Dicke model of 2 qubits with a direct dipole coupling

N = 2 qubits with Pauli matrices X, Y, Z couple to an untruncated mode through q = a + a† and y = ΣXᵢ/√N. In units of a's quantum,
H = a†a + ΣZᵢ + qy + 0.5y².
Enclose the ground energy E over all spin sectors, and ⟨q²⟩.

Bounds are rounded outwards (lower ones down, upper ones up), and product states' energies are rounded up. Gaps come from the printed numbers.

With |A|² = A†A, a†a = |a − a†|²/4 + q²/4 − 1/2, so the commuting coordinates x = (q, y) have the potential xᵀKx/4, with K = [1, 2; 2, 2]. The qubits' splitting is Δ = 2. If their total spin were an oscillator (Holstein–Primakoff), the squared frequencies would be the eigenvalues of diag(1, 2)(K + diag(0, 2)), so z² − 9z = 0 and z ≈ 0, 9.00. The unrounded roots estimate E as (Σ√z − 3)/2 − 2 ≈ −2.000. A product state with ⟨X⟩ = 0.745, and each mode in its best Gaussian state, gives E ≤ −1.666. Ritz's method on 243 permutation-symmetric states about ⟨X⟩ = 0 gives E ≤ −1.931, a gain of C ≈ 0.265.

From below, subtract |A|²/4 for one operator A on each mode and each qubit, as if the ground state were a Gaussian in x.
For a: A = (a − a†) + 0.6q + 0.89y. Its commutator leaves (0.6 − 1)/2 = −0.2.
For a qubit: A = −icY + 1.48(X − y/√2) + (0.79q + 1.83y)/√2. Its own X has the weight 1.48 + (1.83 − 1.48)/2 = 1.655, so c = 2/1.655 ≈ 1.2085 makes the commutator supply Z. In the sum over the group, Σ(X − y/√N)² = N − y² and its cross terms cancel, so the group costs 2(c² + 1.48²)/4 ≤ 1.826.
Let W's rows be the linear forms in x that end each A. What is left of K is
K + diag(0, 1.48²) − WᵀW = [0.0159, 0.0203; 0.0203, 0.0494].
That is positive semidefinite, with the nonzero pivots 0.016, 0.023, so E ≥ −0.2 − 1.826 = −2.026.

With more digits, and with parts of W left out:
restriction | lower bound | gap/C | time
no x in the mode's A (adiabatic) | −2.187 | 0.97 | 10 ms
W diagonal | −3.014 | 4.1 | 10 ms
no q in the qubits' A | −2.562 | 2.4 | 10 ms
no y in the mode's A | −2.132 | 0.76 | 10 ms
no restriction | −2.011 | 0.30 | 10 ms
The oscillator estimate lies inside the enclosure.

Re-optimized squares give H + 0.05q² ≥ −1.835 and H − 0.05q² ≥ −2.351. Subtracting E ≤ −1.931 and dividing shows 1.92 ≤ ⟨q²⟩ ≤ 8.4 in the ground state, where a's vacuum has 1.

With one thing changed, and C taken afresh in each row:
change | product state's ⟨X⟩ | its energy | oscillator estimate | E | gap/C
mode–qubit couplings × 0.25 | 0 | −1.50000 | −1.59755 | [−1.57575, −1.57514] | 0.0081
× 0.5 | 0 | −1.5000 | −1.6359 | [−1.6227, −1.6200] | 0.023
× 0.75 | 0 | −1.5000 | −1.7152 | [−1.7240, −1.7144] | 0.045
× 1.5 | 0.968 | −3.749 | unstable | [−3.991, −3.770] | 11
× 2 | 0.991 | −7.1333 | unstable | [−7.3066, −7.1382] | 34
each N × 4 | 0.458 | −7.555 | −8.000 | [−7.984, −7.939] | 0.12
each N × 20 | 0.22 | −39.512 | −40.000 | [−39.979, −39.956] | 0.052